The vertical singlet–triplet gap of 2H-isoindole, by partitioning

2H-Isoindole, C₈H₇N, has the SMILES c1ccc2c[nH]cc2c1, whose order numbers its heavy atoms. It is held planar, with these (y, z) in Å and their images under y → −y: C1 (−0.72, −2.09), C3 (1.43, −0.92), C4 (0.73, 0.32), C5 (1.14, 1.65), N6 (0, 2.42). Hydrogens lie on the outer bisectors, with C–H = 1.09 Å and N–H = 1.01 Å. Ĥ is the Coulomb Hamiltonian of 8 of its 10 valence π electrons (54 electrons in all are frozen) in 8 orbitals: π₂² π₃² π₄² π₅² of Hartree–Fock (RHF) in 6-31G, and the 4 virtual π combinations closest to the STO-3G space. Its rounded integrals define a finite-basis problem, not the continuum one. Energies are in mEh, with totals counted from E(RHF) = −361.310 Eh. The Fock levels are π₂ −464 (19% each on C1 and C2), π₃ −367 (20% each on C3 and C9), π₄ −317 (22% each on C4 and C8), π₅ −248 (26% each on C5 and C7), π₆ 187 (19% each on C3 and C9), π₇ 286 (23% each on C1 and C2), π₈ 328 (17% each on C5 and C7) and π₉ 484 (19% each on C4 and C8). Percentages are uncertified weights of orbitals on atoms and, below, of vectors in excitations i → a of the RHF determinant (only the largest are listed). The active orbitals are then relaxed to minimize the mean energy of the two states below (CASSCF), and keep their names.

Bound G = E(triplet) − E(singlet) between the lowest states of each spin in these orbitals (labels in C₂v), from growing sets of perturbatively selected configurations. Bounds are rounded outwards. Widths are taken from the printed bounds; other table entries, intermediate steps and diagnostics use unrounded values.

As an exception, the bounds on G come from the printed bounds on the two energies. The Ritz bound U is rounded up.

Each set starts from the heaviest configuration in its spin's lowest state, as found by an untimed diagonalization. The kept configurations give a Ritz bound U, with residual r. Replacing Ĥ's block among the others by anything smaller gives a lower bound, as a small Schur complement. Two choices are a flat floor q, and a scaled diagonal U + κ(D − U), with D each configuration's mean energy. The best q and κ are found from that whole block, and proved by Cholesky factorizations. For small r, the scaled bound is usually about U − e₂/κ, where e₂ = Σr²/(D − U) is the second-order correction.

The singlet (900 ¹A₁ states) starts from RHF's occupations. Its largest second-order terms are 10.5 (π₄ π₅ → π₆ π₇), 8.85 (π₃ π₅ → π₆ π₈) and 7.78 (π₅² → π₆²). With a residual norm of 251.51 and q = 98, the flat bound is 49.96 − √(48.04² + 251.51²) ≈ −206.1.
kept | ms | U | ‖r‖ | q | flat bound | e₂ | κ | scaled bound | state that limits κ
1 | 1600 | 2.0 | 252 | 98 | −206.1 | 87.0 | 0.20 | −184.9 | 29% π₄ → π₆
6 | 1200 | −27.2 | 228 | 119 | −199.7 | 59.9 | 0.28 | −167.5 | 31% π₄ → π₆
20 | 250 | −58.3 | 175 | 137 | −167.5 | 29.3 | 0.35 | −130.3 | 28% π₄ → π₆
67 | 300 | −84.0 | 99.0 | 201 | −126.6 | 6.95 | 0.48 | −100.5 | 13% π₄ → π₈
175 | 290 | −89.2 | 66.1 | 341 | −102.1 | 2.73 | 0.54 | −95.0 | 2.1% π₄² π₅² → π₆ π₇ π₈ π₉
405 | 570 | −91.8 | 33.8 | 378 | −94.9 | 0.641 | 0.66 | −92.9 | 4.1% π₂ π₅² → π₆² π₈
With 175 kept, the scaled bound is 2.5 under the uncertified −92.535, and the flat one 9.6. Plain U − e₂ is no bound: with 1 kept it gives −85.0, above that −92.535.

The triplet (1184 ³B₂ states) starts from π₅ → π₆. Left outside is a state that is 44% π₃ → π₆, too low for a useful κ. With a residual norm of 243.48 and q = 77, the flat bound is 99.70 − √(22.70² + 243.48²) ≈ −144.9.
kept | ms | U | ‖r‖ | q | flat bound | e₂ | κ | scaled bound | state that limits κ
1 | 1900 | 122.5 | 243 | 77 | −144.9 | – | – | – | 44% π₃ → π₆
6 | 4400 | 95.2 | 229 | 79 | −145.5 | – | – | – | 45% π₃ → π₆
23 | 5100 | 67.7 | 202 | 152 | −106.1 | 48.0 | 0.26 | −55.8 | 65% π₃ → π₆
83 | 1900 | 31.3 | 137 | 393 | −23.2 | 17.7 | 0.45 | −10.7 | 5.8% π₃ π₄ → π₆ π₈
223 | 760 | 15.7 | 85.5 | 561 | 0.0 | 5.34 | 0.52 | 3.8 | 1.9% π₂ π₄ π₅ → π₇ π₈ π₉
534 | 1600 | 11.0 | 51.9 | 594 | 5.6 | 1.71 | 0.65 | 8.0 | 1.8% π₂ π₃ π₄ π₅ → π₇² π₈ π₉
With 223 kept, the scaled bound is 5.1 under the uncertified 8.948, and the flat one 8.9. Plain U − e₂ is no bound: with 23 kept it gives 19.7, above that 8.948. Ignoring the signs outside the kept 223, as Gershgorin's discs do, would cut κ from 0.52 to −0.84.

Factorizations show that no other symmetry of either spin in this space falls below its bound. Row by row, with the better lower bound, G lies in [−146.9, 307.4], [−118.3, 262.7], [2.5, 198.0], [73.3, 131.8], [93.0, 110.7] and [99.8, 103.9]. The last is [2.71, 2.83] eV, with a width of 4.0% of the uncertified |G| = 101.5 mEh. In this space the singlet is lower, as row 3 is the first to show.